Local energies for the quantum Fredrickson–Andersen model on an open chain of three sites

The bonds ⟨ij⟩ are 1–2, 2–3. Each site is 0 or 1 (excited, at energy δ), and at least one is excited. A site flips with amplitude −g times its number of excited neighbours. Enclose the lowest eigenvalue E₀ for
  (a) g = 1; δ = 1
  (b) g = 1; δ = −4 on site 2 and 1 elsewhere

Bounds are rounded outwards (lower ones down, upper ones up). Percentages come from the rounded numbers as printed.

(a) No off-diagonal element is positive, so by Perron–Frobenius some ground state is nonnegative and has every symmetry. Up to the site permutation (1 3), the amplitudes (with their weights) are ψ₁ on 100 (2), ψ₂ on 010 (1), ψ₃ on 110 (2), ψ₄ on 101 (1), ψ₅ on 111 (1). The weight w counts the configurations that share an amplitude. H is symmetric for the squared norm Σ wψ², and ⟨H⟩ = Σ wψ(Hψ)/Σ wψ². On the amplitudes, H acts as
  (Hψ)₁ = ψ₁ − ψ₃
  (Hψ)₂ = ψ₂ − 2ψ₃
  (Hψ)₃ = −ψ₁ − ψ₂ + 2ψ₃ − ψ₅
  (Hψ)₄ = 2ψ₄ − 2ψ₅
  (Hψ)₅ = −2ψ₃ − 2ψ₄ + 3ψ₅
The row sums are 0, −1, −1, 0, −1, so E₀ ≥ −1 (Gershgorin).

For any positive ψ, the lowest level is a weighted average of the entry-by-entry ratios Hψ/ψ, as the overlap of ψ with that nonnegative ground state shows. So the least ratio is a lower bound (Barta), while ⟨H⟩ is an upper bound. ψ = (3, 6, 5, 4, 5) gives Hψ = (−2, −4, −4, −2, −3), with ratios of about −0.67, −0.67, −0.8, −0.5, −0.6. The least gives E₀ ≥ −4/5 = −0.8, and ⟨H⟩ = (−12 − 24 − 40 − 8 − 15)/(18 + 36 + 50 + 16 + 25) = −99/145 ≤ −0.6827.

ψ = (10, 20, 17, 12, 16) gives Hψ = (−7, −14, −12, −8, −10), with ratios of about −0.7, −0.7, −0.71, −0.67, −0.625. The least gives E₀ ≥ −12/17 ≥ −0.7059, and ⟨H⟩ = (−140 − 280 − 408 − 96 − 160)/(200 + 400 + 578 + 144 + 256) = −542/789 ≤ −0.6869.

ψ = (42, 84, 71, 49, 65) gives Hψ = (−29, −58, −49, −32, −45), with ratios of about −0.69, −0.69, −0.69, −0.65, −0.69. The least gives E₀ ≥ −9/13 ≥ −0.6924, and ⟨H⟩ = (−2436 − 4872 − 6958 − 1568 − 2925)/(3528 + 7056 + 10082 + 2401 + 4225) ≤ −0.6873.

Hence −0.6924 ≤ E₀ ≤ −0.6873, a gap of 0.30% of the trial energy's depth below the best unsymmetrized configuration (at 1). Numerically (uncertified) E₀ ≈ −0.68740, so the lower bound has 98% of the slack.

(b) Now
  (Hψ)₁ = ψ₁ − ψ₃
  (Hψ)₂ = −4ψ₂ − 2ψ₃
  (Hψ)₃ = −ψ₁ − ψ₂ − 3ψ₃ − ψ₅
  (Hψ)₄ = 2ψ₄ − 2ψ₅
  (Hψ)₅ = −2ψ₃ − 2ψ₄ − 2ψ₅
The row sums are 0, −6, −6, 0, −6, so E₀ ≥ −6.

ψ = (1, 6, 4, 1, 3) gives Hψ = (−3, −32, −22, −4, −16), with ratios of about −3, −5.33, −5.5, −4, −5.33. The least gives E₀ ≥ −11/2 = −5.5, and ⟨H⟩ = (−6 − 192 − 176 − 4 − 48)/(2 + 36 + 32 + 1 + 9) = −5.325.

ψ = (3, 20, 14, 3, 10) gives Hψ = (−11, −108, −75, −14, −54), with ratios of about −3.67, −5.4, −5.36, −4.67, −5.4. The least gives E₀ ≥ −27/5 = −5.4, and ⟨H⟩ = (−66 − 2160 − 2100 − 42 − 540)/(18 + 400 + 392 + 9 + 100) = −4908/919 ≤ −5.3405.

ψ = (9, 83, 56, 11, 40) gives Hψ = (−47, −444, −300, −58, −214), with ratios of about −5.22, −5.35, −5.36, −5.27, −5.35. The least gives E₀ ≥ −75/14 ≥ −5.3572, and ⟨H⟩ = (−846 − 36852 − 33600 − 638 − 8560)/(162 + 6889 + 6272 + 121 + 1600) ≤ −5.3507.

Hence −5.3572 ≤ E₀ ≤ −5.3507, a gap of 0.48% of the trial energy's depth below the best unsymmetrized configuration (at −4). Numerically E₀ ≈ −5.35074, so the lower bound has over 99% of the slack.